Magnetization steps of spins 1/2 on an elongated pentagonal pyramid

All 11 sites have spin s = 1/2. H = Σ J Sᵢ·Sⱼ over 20 bonds:
J = 1 on the path 1–2–…–5, the path 6–7–…–10, 1–5, 1–6, 1–11, 2–7, 2–11, 3–8, 3–11, 4–9, 4–11, 5–10, 5–11, 6–10
Bound the lowest energy E(S) of each total spin. With M the total Sᶻ, which M are provably the ground state's in H − hM?

Bounds on E(S) are rounded outwards (lower ones down, upper ones up), and the largest ε is rounded up. Gaps, steps and percentages come from the printed numbers.

The polarized state has E(11/2) = 20×0.25 = 5. A magnon Σ uᵢS⁻ᵢ lowers this by ε if εuᵢ = Σⱼ J sⱼ(uᵢ − uⱼ). Here Σⱼ J sⱼ is 2 on {1…5}, 1.5 on {6…10} and 2.5 on {11}, which leads to ε(ε − 2)⁴(ε² − 4ε + 11/4)³ = 0. The largest ε is the top root of ε² − 4ε + 11/4, just under 3.1181 (3-fold). Magnons are bosons whose hard cores and SᶻSᶻ repulsion (J > 0) only raise the energy, so E(11/2 − k) ≥ 5 − 3.1181k, and ε is the saturation field.

For S = 5/2, split H − 2.5M into solvable pieces, whose minima add up to a lower bound. S(A) sums the spins on the sites A, and a ⊗ b → c gives the sizes of two spins and of their sum. M′ is a piece's own M:
  0.5 S₆·S₇ − 0.5M′ is least at 1/2 ⊗ 1/2 → 0: 0.5×(−0.75) − 0.5×0 = −0.375; likewise S₆·S₁₀, S₇·S₈, S₈·S₉ and S₉·S₁₀
  0.25 S(1,2,11)² − 0.5M′ is least at spin 1/2: 0.25×0.75 − 0.5×(1/2) = −0.0625; likewise S(1,5,11)², S(2,3,11)², S(3,4,11)² and S(4,5,11)²
  0.5 S(1,7)·S(2,6) − 0.75M′ is least at 1 ⊗ 1 → 1: 0.5×(−1) − 0.75×1 = −1.25; likewise S(1,10)·S(5,6), S(2,8)·S(3,7), S(3,9)·S(4,8) and S(4,10)·S(5,9)
Bonds in several pieces get their full J: 2×0.5 = 1 on 1–2, 1–6, 1–11, 6–7 (and bonds equivalent by symmetry). The pieces' fields total 2×0.75 + 2×0.5 = 2.5 on 1…10; 5×0.5 = 2.5 on 11. Subtract the squares' s(s+1) terms, 2.8125. The sum is −5×0.375 − 5×0.0625 − 5×1.25 − 2.8125 = −11.25, so at M = S, E(S) ≥ −11.25 + 2.5S.

A moment bound minimizes ⟨H⟩ requiring only ⟨O†O⟩ ≥ 0 for spin polynomials O of a given degree (at degree 3, scalars and vectors on connected sites), and that S² acts as S(S+1) in the moments used. From degree 2 it also uses two facts about a sector's lowest state: ⟨[H, Sᵢ·Sⱼ×Sₖ]⟩ = 0, and ⟨[O, [H, O]]⟩ ≥ 0 for O = Σ c Sᵢ·Sⱼ. At S = 5/2 the sizes are 9 (<0.1 s), 123 (0.1 s) and 590 (0.6 s) moments. Certified bounds on E(S), with the pieces retuned for each S:
S | multiplets | magnons ≥ | pieces ≥ | degree 1 ≥ | degree 2 ≥ | degree 3 ≥ | trial ≤
9/2 | 10 | 1.881 | 1.309 | −3.519 | 1.785 | 1.881 | 1.882
7/2 | 44 | −1.237 | −2.084 | −6.010 | −1.114 | −0.981 | −0.858
5/2 | 110 | −4.355 | −5.000 | −7.933 | −3.418 | −3.287 | −3.111
3/2 | 165 | −7.473 | −6.875 | −9.290 | −5.027 | −4.886 | −4.665
1/2 | 132 | −10.591 | −7.500 | −10.077 | −5.960 | −5.859 | −5.847

Relative to the spectrum's width, about 5 + 5.847 = 10.847, the worst gaps to the trial energies are 44% for magnons (at S = 1/2), 20% for pieces (at S = 3/2), 50% for degree 1 (at S = 9/2), 3.3% for degree 2 (at S = 3/2) and 2.0% for degree 3 (at S = 3/2).

M = S is lowest wherever its trial energy − hS is below the lower bound − hS′ of every other spin S′. That proves these steps below saturation:
  M = 1/2 between h = 0 and −4.886 + 5.847 = 0.961
  M = 3/2 between h = −4.665 + 5.859 = 1.194 and −3.287 + 4.665 = 1.378
  M = 5/2 between h = −3.111 + 4.886 = 1.775 and −0.981 + 3.111 = 2.13
  M = 7/2 between h = −0.858 + 3.287 = 2.429 and 1.881 + 0.858 = 2.739
  M = 9/2 between h = 1.882 + 0.981 = 2.863 and 5 − 1.882 = 3.118
The widest of these, at 1/11 of the full M, spans 31% of the saturation field.